Stability against breakup of p π⁺ μ⁺ π⁻ μ⁻

Five point charges move in continuous three-dimensional space, with H = Σ pᵢ²/2mᵢ + Σᵢ<ⱼ qᵢqⱼ/rᵢⱼ and ħ = 1. Particles 1 to 5 are p, π⁺, π⁻, μ⁺, μ⁻, with charges +1, +1, −1, +1, −1 and masses 8.88, 1.321, 1.321, 1, 1 in muon masses, so that energies are in muonic hartree. Only Coulomb forces act, and nothing decays. E is the bottom of the spectrum, at zero total momentum. Labels such as 13 name groups of particles. Is there a bound state, and by how much?

All bounds are rounded outwards (lower ones down, upper ones up). Percentages come from the printed numbers and, except the first trial function's, are rounded down.

By the HVZ theorem the continuum starts at the lowest breakup into two fragments. A trial energy proves binding only against lower bounds on those. A fragment with no attraction counts as 0, and a pair with attraction −g/r and ν = 1/mᵢ + 1/mⱼ has −g²/(2ν). Triples are bounded below by a verified local energy (Barta) or by their pairs, and quadruples by a splitting into triples. Upper bounds come from Gaussians or from their own breakups. Rounded outwards:
13 (p π⁻): g = 1, ν = 1/8.88 + 1/1.321, energy [−0.57497, −0.57496]
15 (p μ⁻): g = 1, ν = 1/8.88 + 1, energy [−0.44940, −0.44939]
23 (π⁺ π⁻): g = 1, ν = 1/1.321 + 1/1.321, energy −0.33025
25 (π⁺ μ⁻): g = 1, ν = 1/1.321 + 1, energy [−0.28458, −0.28457]
34 (π⁻ μ⁺): g = 1, ν = 1/1.321 + 1, energy [−0.28458, −0.28457]
45 (μ⁺ μ⁻): g = 1, ν = 2, energy −0.25
123 (p π⁺ π⁻): [−0.57596, −0.57496], not shown to be below its pair 13
125 (p π⁺ μ⁻): [−0.45029, −0.44939], not shown to be below its pair 15
134 (p π⁻ μ⁺): [−0.57574, −0.57496], not shown to be below its pair 13
135 (p π⁻ μ⁻): [−0.57663, −0.57496], not shown to be below its pair 13
145 (p μ⁺ μ⁻): [−0.45015, −0.44939], not shown to be below its pair 15
234 (π⁺ π⁻ μ⁺): [−0.33297, −0.33100], at least 0.22% below its pair 23
235 (π⁺ π⁻ μ⁻): [−0.33297, −0.33100], at least 0.22% below its pair 23
245 (π⁺ μ⁺ μ⁻): [−0.28823, −0.28628], at least 0.59% below its pair 25
345 (π⁻ μ⁺ μ⁻): [−0.28823, −0.28628], at least 0.59% below its pair 34
1234 (p π⁺ π⁻ μ⁺): [−0.60943, −0.57496]
1235 (p π⁺ π⁻ μ⁻): [−0.98109, −0.86730]
1245 (p π⁺ μ⁺ μ⁻): [−0.50360, −0.44939]
1345 (p π⁻ μ⁺ μ⁻): [−0.92895, −0.82890]
2345 (π⁺ π⁻ μ⁺ μ⁻): [−0.66518, −0.59358]

The breakups are:
fragments | their charges | energy
1235 + 4 | 0, +1 | [−0.98109, −0.86730]
245 + 13 | +1, 0 | [−0.86320, −0.86124]
134 + 25 | +1, 0 | [−0.86032, −0.85953]
1345 + 2 | 0, +1 | [−0.92895, −0.82890]
123 + 45 | +1, 0 | [−0.82596, −0.82496]
234 + 15 | +1, 0 | [−0.78237, −0.78039]
145 + 23 | +1, 0 | [−0.78040, −0.77964]
125 + 34 | +1, 0 | [−0.73487, −0.73396]
2345 + 1 | 0, +1 | [−0.66518, −0.59358]
135 + 24 | −1, +2 | [−0.57663, −0.57496]
1234 + 5 | +2, −1 | [−0.60943, −0.57496]
1245 + 3 | +2, −1 | [−0.50360, −0.44939]
235 + 14 | −1, +2 | [−0.33297, −0.33100]
345 + 12 | −1, +2 | [−0.28823, −0.28628]
124 + 35 | +3, −2 | 0
The threshold is in [−0.98109, −0.86730].

A first trial function is exp(−Σ aᵢⱼrᵢⱼ²), with a₁₃ = 0.37, a₁₅ = 0.0015, a₂₃ = 8.3×10⁻⁴, a₂₅ = 0.091, a₃₄ = 6.2×10⁻⁴, a₄₅ = 4.8×10⁻⁴ and the rest zero. Its kinetic energy is (3/2)Σaν ≈ (3/2)(0.37 × 0.8696 + 0.0015 × 1.113 + 8.3×10⁻⁴ × 1.514 + 0.091 × 1.757 + 6.2×10⁻⁴ × 1.757 + 4.8×10⁻⁴ × 2) ≈ 0.730. Each ⟨1/r⟩ is √(8/(πΩ)), where Ω is the pair's resistance in a network of conductances aᵢⱼ: Ω₁₂ = 390.1, Ω₁₃ = 2.698, Ω₁₄ = 984.0, Ω₁₅ = 386.1, Ω₂₃ = 390.5, Ω₂₄ = 1039, Ω₂₅ = 10.92, Ω₃₄ = 982.7, Ω₃₅ = 386.6, Ω₄₅ = 1032. The potential energy is 0.08079 − 0.9715 + 0.05087 − 0.08121 − 0.08075 + 0.04951 − 0.4829 − 0.05090 + 0.08116 − 0.04967 ≈ −1.455. The total, about −0.725, is 26% short of −0.98109.

Sums of such Gaussians, with every aᵢⱼ locally optimized as a random search adds terms, under a growing cap on their widths, give in ball arithmetic the upper bounds U. Margins are relative, and rounded down.
Gaussians | U | margin below −0.98109 | below −0.86730 (no proof) | seconds
1 | −0.724 | −26.3% | −16.6% | 0.2
4 | −0.840 | −14.4% | −3.15% | 0.7
12 | −0.857 | −12.7% | −1.19% | 2.4
35 | −0.85905 | −12.5% | −0.952% | 5.1
100 | −0.86585 | −11.8% | −0.168% | 11
300 | −0.87238 | −11.1% | 0.585% | 51
With one Gaussian, this search didn't improve on the function above.

The best U is 0.0051 below the fragments' own upper bound, but two upper bounds prove nothing. Binding stays unproved until 1235 + 4 and 1345 + 2 can be shown to lie above −0.87238. A separate splitting of H into triples gives E ≥ −1.2846, so the binding energy is at most 0.418.

In the last trial state (⟨1/r⟩ is rounded so as to raise the energy, and ⟨r⟩ is uncertified):
pairs | qᵢqⱼ | ⟨1/r⟩ | ⟨r⟩ | ⟨r⟩ of the pair alone
12 | +1 | 0.31013 | 4.35 | –
13 | −1 | 1.0157 | 1.56 | 1.30
14 | +1 | 0.18587 | 8.55 | –
15 | −1 | 0.45714 | 3.75 | 1.67
23 | −1 | 0.35601 | 4.33 | 2.27
24 | +1 | 0.15598 | 9.33 | –
25 | −1 | 0.47145 | 3.31 | 2.64
34 | −1 | 0.19880 | 8.58 | 2.64
35 | +1 | 0.33203 | 4.18 | –
45 | −1 | 0.22809 | 8.40 | 3.00